How small can Gd¹⁶⁺ be?

Gd¹⁶⁺ (cadmium-like gadolinium) has 48 electrons and a fixed nucleus, with H = Σᵢ(−½∇ᵢ² − 64/rᵢ) + W (continuum, nonrelativistic, atomic units), where W sums 1/rᵢⱼ over 1128 pairs. What do bounds on energies prove about ⟨Σrᵢ⟩, ⟨Σrᵢ²⟩ and ⟨Σ1/rᵢ²⟩ in an exact ground state, of energy E?

Bounds are rounded outwards (lower ones down, upper ones up), as are the two percentages that pin ⟨Σ1/rᵢ²⟩. The gap and percentages come from the printed numbers.

The Hartree–Fock determinant [Kr] 4d¹⁰ 4f² ³H gives E ≤ −10739. So for an observable A and any number t, a lower bound L on H + tA gives, in the ground state, t⟨A⟩ ≥ L − E ≥ L + 10739. Smearing the 48 electrons to Gaussians of width s lowers their repulsion, and their difference from a screening charge (charges q shaped like exp(−r²/a²)) has a positive Coulomb energy. Dropping that square gives Onsager's inequality W ≥ Σᵢu(rᵢ) − D, with u(r) = maxₛ[Σq erf(r/√(a² + s²))/r − 1/(√(2π)s)] and D = ΣΣqq′/√(π(a² + a′²)). That leaves independent electrons, whose lowest levels we add up. At t = 0, (q, a) = (1.7, 0.023), (5.7, 0.066), (16.2, 0.17), (24.2, 0.49) gives D ≤ 3510.51 (the unrounded sum of self-energies near 50.1, 196, 616, 477 and cross terms near 156, 181, 94.6, 571, 315, 853). At a few radii, with one term for each Gaussian and the smeared electron's self-energy last, adding the terms as rounded:

r | best s | u(r) | screened charge 64 − ru
0.01 | 0.016 | 66 + 94 + 107 + 56 − 25 = 298 | 61.0
0.02 | 0.018 | 57 + 91 + 106 + 56 − 22 = 288 | 58.2
0.05 | 0.027 | 32.4 + 77.4 + 103.3 + 55.5 − 14.8 = 253.8 | 51.3
0.1 | 0.042 | 16.9 + 53.0 + 94.1 + 54.8 − 9.5 = 209.3 | 43.1
0.2 | 0.069 | 8.5 + 28.4 + 71.0 + 52.3 − 5.8 = 154.4 | 33.1
0.5 | 0.16 | 3.40 + 11.40 + 32.32 + 40.17 − 2.49 = 84.80 | 21.6
1 | 0.36 | 1.70 + 5.70 + 16.19 + 23.72 − 1.11 = 46.20 | 17.8

Lower bounds on the filled levels of −½∇² − 64/r + u are 1s² −1764.75, 2s² −296.48, 2p⁶ −284.11, 3s² −77.61, 3p⁶ −71.88, 3d¹⁰ −60.88, 4s² −26.18, 4p⁶ −23.82, 4d¹⁰ −19.51, 4f² −14.06, so E ≥ −7440.92 − 3510.51 ≥ −10952. That gap, 213 or 2.0% of the upper bound's size, gets divided by t, so t can't be small, while a large t distorts the atom.

The virial theorem puts the kinetic energy at T ≤ 10952. Hardy's inequality gives ⟨Σ1/rᵢ²⟩ ≤ 8T ≤ 87616. Filling oscillator shells, 2 × 1.5 + 6 × 2.5 + 12 × 3.5 + 20 × 4.5 + 8 × 5.5 = 194, gives ⟨Σrᵢ²⟩ ≥ 194²/2T ≥ 1.71. Filling hydrogenic ones gives ⟨Σ1/rᵢ⟩ ≤ 2√((2/2 + 8/8 + 18/18 + 20/32)T) ≤ 399, so ⟨Σrᵢ⟩ ≥ 48²/399 ≥ 5.7. Adding tA to the one-electron potential, and refitting the screening, gives, around the best t:

A | t | L | ⟨A⟩
Σ1/rᵢ² | −0.02 | −11418 | ≤ 33950
Σ1/rᵢ² | −0.05 | −12331 | ≤ 31840
Σ1/rᵢ² | −0.1 | −15343 | ≤ 46040
Σ1/rᵢ² | 0.03 | −10385 | ≥ 11800
Σ1/rᵢ² | 0.07 | −9790 | ≥ 13557
Σ1/rᵢ² | 0.15 | −8918 | ≥ 12140
Σrᵢ | 70 | −9929 | ≥ 11.5
Σrᵢ | 150 | −8902 | ≥ 12.2
Σrᵢ | 300 | −7213 | ≥ 11.7
Σrᵢ² | 100 | −10336 | ≥ 4.03
Σrᵢ² | 200 | −9873 | ≥ 4.33
Σrᵢ² | 500 | −8866 | ≥ 3.74

With the term 200r², (q, a) = (1.5, 0.022), (5.3, 0.059), (13.3, 0.16), (27.8, 0.31) gives D ≤ 4288.83 and, per electron, the lower bounds 1s² −1736.73, 2s² −269.76, 2p⁶ −257.35, 3s² −45.77, 3p⁶ −40.54, 3d¹⁰ −31.04, 4s² 28.12, 4p⁶ 29.80, 4f¹² 31.94, so H + tA ≥ −5583.94 − 4288.83 ≥ −9873. Hence ⟨Σrᵢ²⟩ ≥ (−9873 + 10739)/200 ≥ 4.33. Compared with t = 0, this filling has 10 more in 4f, with 10 fewer in 4d.

With the term 150r, (q, a) = (1.5, 0.022), (5, 0.06), (13.7, 0.14), (27.7, 0.33) gives D ≤ 4275.21 and, per electron, the lower bounds 1s² −1730.25, 2s² −255.44, 2p⁶ −244.24, 3s² −23.98, 3p⁶ −19.32, 3d¹⁰ −10.97, 4s² 51.15, 4p⁶ 52.84, 4d¹⁰ 55.25, 4f² 56.21, so H + tA ≥ −4626.14 − 4275.21 ≥ −8902. Hence ⟨Σrᵢ⟩ ≥ (−8902 + 10739)/150 ≥ 12.2.

The term −0.05/r² lowers the effective l of s states to √(¼ − 0.1) − ½ = −0.11. Then (q, a) = (1.7, 0.019), (5.9, 0.062), (16.6, 0.17), (23.7, 0.49) gives D ≤ 3628.15 and, per electron, the lower bounds 1s² −2298.15, 2s² −346.70, 2p⁶ −294.07, 3s² −87.57, 3p⁶ −73.37, 3d¹⁰ −60.88, 4s² −28.65, 4p⁶ −24.12, 4d¹⁰ −19.44, 4f² −13.89, so H + tA ≥ −8702.48 − 3628.15 ≥ −12331. Hence ⟨Σ1/rᵢ²⟩ ≤ (−12331 + 10739)/(−0.05) ≤ 31840.

For comparison, per electron in the determinant's (not canonical) orbitals:

subshell | ⟨1/r²⟩ | ⟨r⟩ | ⟨r²⟩
1s | 8078 | 0.0237 | 0.000751
2s | 883 | 0.101 | 0.0119
2p | 295 | 0.0855 | 0.00887
3s | 191 | 0.260 | 0.0768
3p | 63.4 | 0.249 | 0.0719
3d | 36.2 | 0.221 | 0.0574
4s | 48.0 | 0.571 | 0.366
4p | 15.8 | 0.580 | 0.380
4d | 8.38 | 0.598 | 0.410
4f | 4.46 | 0.620 | 0.447
sum over all 48 | 21100 | 16.8 | 9.24

So ⟨Σ1/rᵢ²⟩, of which 1s supplies 77%, is pinned between 64% and 151% of the determinant's value. The bound on ⟨Σrᵢ⟩ reaches 73% (from T alone, 34%), and that on ⟨Σrᵢ²⟩, of which 4d supplies 44%, reaches 47% (from T alone, 19%). Neither gets an upper bound, since for t < 0 the energy is unbounded below.